One qubit and two modes with transverse coupling

With Pauli matrices X, Y, Z and untruncated oscillators a and b, in units of a's quantum,
H = 0.5Z + a†a + 0.5b†b + 0.8X(a + a†) + 0.8X(b + b†).
Bound the ground energy E from below, by sums of squares and by constraints on the ground state's moments.

Bounds are rounded outwards (lower ones down, upper ones up). Gaps and percentages come from the printed numbers, unless stated otherwise.

H is real and commutes with Z(−1)^(a†a + b†b). A Ritz state with up to 20 quanta gives E ≤ −1.957010, which is S ≈ 1.46 below the uncoupled level at −0.500. Dropping the squares A†A with A = 0.8X + a and 0.5A†A with A = 1.6X + b leaves −1.92 + 0.5Z, so E ≥ −2.4200, a gap of 0.32 S.

Any other squares A†A may be dropped too, if what remains acts on the qubit alone. Letting A combine a, a†, b, b† and qubit operators of the same symmetry gives −2.0648, closing 77% of that gap. Further terms in A, the best pair first:
Zb and Zb†: −1.9958, 92% closed (in their place, the pair with Za would reach about −2.0206).
Za and Za†: −1.9916, 93% closed.

Pruned and rounded, such a certificate is H = R + Σ Qᵢⱼvᵢ†vⱼ, with Q positive semidefinite and given by its lower triangle:
v = (X, iY, a, a†, b, b†, Zb, Zb†),
Q = [1.135; −0.264, 0.838; 0.779, −0.048, 0.993; 0.021, −0.048, 0, 0.007; 0.284, 0.012, −0.008, −0.004, 0.209; 0.015, −0.051, 0.004, 0.008, −0.016, 0.013; −0.069, 0.444, 0.01, −0.017, 0.014, −0.014, 0.26; −0.006, 0.057, 0.017, −0.01, 0.014, −0.014, 0.016, 0.018].
Expanding reproduces H's terms with oscillators, for example:
Xa: 0.779 + 0.021 = 0.8
Xb: 0.284 + 0.015 + 0.444 + 0.057 = 0.8
a†a: 0.993 + 0.007 = 1
b†b: 0.209 + 0.013 + 0.26 + 0.018 = 0.5
iYa: 0.048 − 0.048 = 0
iYb: 0.069 − 0.006 − 0.012 − 0.051 = 0
ab: 0.004 − 0.004 = 0
b†a: −0.008 + 0.008 = 0
b²: −0.016 + 0.016 = 0
Zab: 0.017 − 0.017 = 0
What remains is R = −2.011, so E ≥ −2.011. This short version closes 88% of the first gap.

Allowing every A that is linear in the oscillators is the same as minimizing ⟨H⟩ over moments of degree 2 with all ⟨A†A⟩ ≥ 0, and gives −1.9916. An eigenstate also has ⟨[H, O]⟩ = 0, which that optimum violates. Of the most violated cases, these four gain most, with shares from unrounded bounds:
[H, Xb] = −0.8 − 0.5Xb + iYb has the mean 0.088. Imposed alone, it closes 43% of what is left.
[H, Xa] = −0.8 − Xa + iYa has the mean 0.046. Imposed alone, it closes 5.0% of what is left.
[H, iYb] = −0.8Z + Xb − 0.5iYb − 1.6(Zab + Za†b + Zb² + Zb†b) has the mean 0.089. Imposed alone, it closes under 1% of what is left.
[H, iYa] = −0.8Z + Xa − iYa − 1.6(Za² + Za†a + Zab + Zb†a) has the mean 0.045. Imposed alone, it closes under 1% of what is left.
A ground state has ⟨O†[H, O]⟩ ≥ 0 as well, since O cannot lower its energy. The cases that limit the fourth moments are
O = a²: ⟨1.6Xa†²a + 2a†²a²⟩ ≤ 0.
O = ab: ⟨0.8(Xa†b†a + Xa†b†b) + 1.5a†b†ab⟩ ≤ 0.
O = b²: ⟨1.6Xb†²b + b†²b²⟩ ≤ 0.

In the table O runs over the products whose commutator fits the degree, and ⟨Oᵢ†[H, Oⱼ]⟩ is a positive matrix.
constraints | moments | lower bound | gap/S | time
degree 2: squares | 17 | −1.9916 | 0.024 | 7 ms
and [H, O] | 17 | −1.9621 | 0.0035 | 9 ms
and O†[H, O] | 17 | −1.9621 | 0.0035 | 20 ms
degree 4: squares alone | 75 | −1.9916 | 0.024 | 30 ms
and O†[H, O] for O = a², ab, b² | 75 | −1.9638 | 0.0047 | 20 ms
and [H, O] | 75 | −1.9585 | 0.0010 | 30 ms
and O†[H, O] | 75 | −1.957025 | 1.0e-5 | 70 ms
Squares of degree 4 alone gain nothing, as their quartic terms cannot cancel. The solver's residuals are bounded with the ground state's ‖aᵏψ‖ ≤ 0.8ᵏ and ‖bᵏψ‖ ≤ 1.6ᵏ, which follow from taking those powers for O. Maximizing ⟨H⟩ under the last row's constraints gives E ≤ −1.95606 with no trial state.

With ⟨H⟩ held below the Ritz bound, the sixth row encloses these moments of the equal mixture of ground states:
moment | first row's optimum (uncertified) | proved
⟨Z⟩ | −0.208 | [−0.16, −0.14]
⟨Xa⟩ | −0.777 | [−0.783, −0.774]
⟨Xb⟩ | −1.534 | [−1.57, −1.53]
⟨a²⟩ | 0.622 | [0.619, 0.627]
⟨a†a⟩ | 0.613 | [0.61, 0.63]
⟨b†b⟩ | 2.396 | [2.40, 2.49]